How a potential on C3 polarizes the rest of 1,4-dihydropyrazine

1,4-Dihydropyrazine, C₄H₆N₂, is the planar ring NH–CH–CH–NH–CH–CH, numbered 1 to 6 in that order. The ring atoms lie on a circle in the yz plane, with z pointing from its centre to N1 and numbers increasing from +z towards +y, and outside bonds are radial. Its bonds, and their symmetric copies, are N1–C2 = 1.41, C2–C3 = 1.35, N–H = 1.01 and C–H = 1.09 Å. Ĥ is the Coulomb Hamiltonian of 8 π electrons (36 more are frozen) in 6 orbitals: π₁² π₂² π₃² π₄² of Hartree–Fock (RHF) in cc-pVDZ, and the 2 virtual π combinations closest to the STO-3G space. Its rounded integrals define a finite-basis problem, not the continuum one. Energies are in Eh, with totals counted from E(RHF) = −263.808 Eh. The Fock levels are π₁ −0.551 (25% each on N1 and N4), π₂ −0.456 (42% each on N1 and N4), π₃ −0.362, π₄ −0.208 (25% each on N1 and N4), π₅ 0.277 and π₆ 0.390. Percentages are uncertified weights of orbitals on atoms and, below, of vectors in excitations i → a of the RHF determinant (only the largest are listed).

ψ is the lowest of 33 ¹Ag states (in D₂h), with energy E₀. Let O_b be the number of π electrons on atom b, in Löwdin-orthogonalized projections of the valence STO-3G functions. Adding −εO_a to Ĥ, where a is C3, changes ⟨O_b⟩ by εR_b to first order. Bound R_b, first when b is C6. Bounds are rounded outwards. Widths are taken from the printed bounds; other table entries, intermediate steps and diagnostics use unrounded values.

As an exception, the self-response's ratio to the uncoupled one comes from the printed numbers. Its range is rounded outwards.

R_b = 2⟨f|K⁻¹|g⟩, where K = Ĥ − E₀, and f and g are the parts of O_aψ and O_bψ orthogonal to ψ. An untimed diagonalization, then verified, supplies ψ and the gap in K ⪰ Δ for each symmetry in which f has a part:
symmetry | states | lowest state | Δ | f consists of | ‖f‖ | ‖g‖ | ⟨f, g⟩
¹Ag | 32 | 55% π₄² → π₅² | 0.367 | 92% π₂ → π₆ | 0.1276 | 0.1276 | 0.0163
¹B₃g | 24 | 94% π₄ → π₅ | 0.256 | 45% π₃ → π₆ and 27% π₁ → π₅ | 0.3952 | 0.3952 | 0.1562
¹B₁u | 24 | 75% π₄ → π₆ | 0.413 | 51% π₃ → π₅ and 27% π₁ → π₆ | 0.3857 | 0.3857 | −0.1487
¹B₂u | 24 | 89% π₂ → π₅ | 0.476 | 92% π₂ → π₅ | 0.1391 | 0.1391 | −0.0194

For any x and y, with residuals r = f − Kx and s = g − Ky, J = ⟨f, y⟩ + ⟨x, s⟩ is off by ⟨r|K⁻¹|s⟩. As ‖2K⁻¹ − 1/Δ‖ ≤ 1/Δ, R_b lies in 2J + (⟨r, s⟩ ± ‖r‖‖s‖)/Δ, summed over symmetries (Barnsley–Robinson). With x = y = 0 this is (0.01628 ± 0.1276×0.1276)/0.367 + (0.1562 ± 0.3952×0.3952)/0.256 + (−0.1487 ± 0.3857×0.3857)/0.413 + (−0.01935 ± 0.1391×0.1391)/0.476 ≈ [−0.81, 1.31]. Taking x = f/ω, with f's mean excitation energy ω = 0.583, 0.517, 0.541 and 0.482, and y likewise, gives 0.0299 + (0.0002857 ± 0.01690×0.01690)/0.367 + (0.009263 ± 0.09625×0.09625)/0.256 + (−0.004785 ± 0.06917×0.06917)/0.413 + (−0.0002612 ± 0.01616×0.01616)/0.476 ≈ [0.005, 0.104]. Later rows make J stationary in larger spaces: the span of O_cψ over all atoms c, or excitations of the determinant. Widths are relative to the uncertified R_b = 0.0768.
x and y | dimension | ms | 2J | centre shift | ± | R_b | relative width | R_a
x = y = 0 | 0 | 4 | 0 | 0.254 | 1.055 | [−0.81, 1.31] | 2760% | [0.00, 2.12]
x ∝ f, y ∝ g | 4 | 4 | 0.0299 | 0.0248 | 0.0491 | [0.005, 0.104] | 129% | [1.290, 1.390]
span of all O_cψ | 5 | 6 | 0.0218 | 0.032 | 0.0419 | [0.011, 0.096] | 111% | [1.298, 1.383]
singles | 8 | 5 | 0.103 | 0.016 | 0.24 | [−0.13, 0.36] | 638% | [1.22, 1.71]
up to doubles | 44 | 5 | 0.1 | 0.011 | 0.204 | [−0.10, 0.32] | 547% | [1.25, 1.67]
up to triples | 84 | 6 | 0.07681 | 0.00062 | 0.00385 | [0.0735, 0.0813] | 10% | [1.3656, 1.3734]

2J is no bound off the diagonal: it is too high in the row 'singles' and too low in 'x ∝ f, y ∝ g'. Pooling the symmetries, with one gap and total norms, would make the doubles' interval 1.3 times as wide. The 5 vectors made from the correlated ψ give an interval 4.9 times narrower than the 44 excitations of the determinant.

For all atoms, beside the uncertified sum over uncoupled RHF orbitals:
b | bonds from C3 | ⟨f, g⟩ | uncoupled | x ∝ f, y ∝ g | span of all O_cψ | up to triples | first of all the trial spaces to fix the sign
C3 | 0 | 0.3405 | 1.460 | [1.290, 1.390] | [1.298, 1.383] | [1.3656, 1.3734] | x ∝ f, y ∝ g
C2 | 1 | −0.2693 | −1.274 | [−1.115, −1.015] | [−1.108, −1.023] | [−1.0971, −1.0893] | x ∝ f, y ∝ g
N4 | 1 | −0.0469 | −0.023 | [−0.143, −0.114] | [−0.134, −0.117] | [−0.1318, −0.1252] | x ∝ f, y ∝ g
N1 | 2 | −0.0182 | −0.134 | [−0.113, −0.084] | [−0.110, −0.093] | [−0.1025, −0.0960] | x ∝ f, y ∝ g
C5 | 2 | −0.0105 | −0.024 | [−0.153, −0.054] | [−0.145, −0.060] | [−0.1298, −0.1220] | x ∝ f, y ∝ g
C6 | 3 | 0.0043 | −0.005 | [0.005, 0.104] | [0.011, 0.096] | [0.0735, 0.0813] | x ∝ f, y ∝ g

Alternation of the sign with the number of bonds provably fails at N1, C5 and C6. The uncoupled estimate has the wrong sign at C6. By the best bounds on R_a, the self-response is 0.93 to 0.95 times the uncoupled one.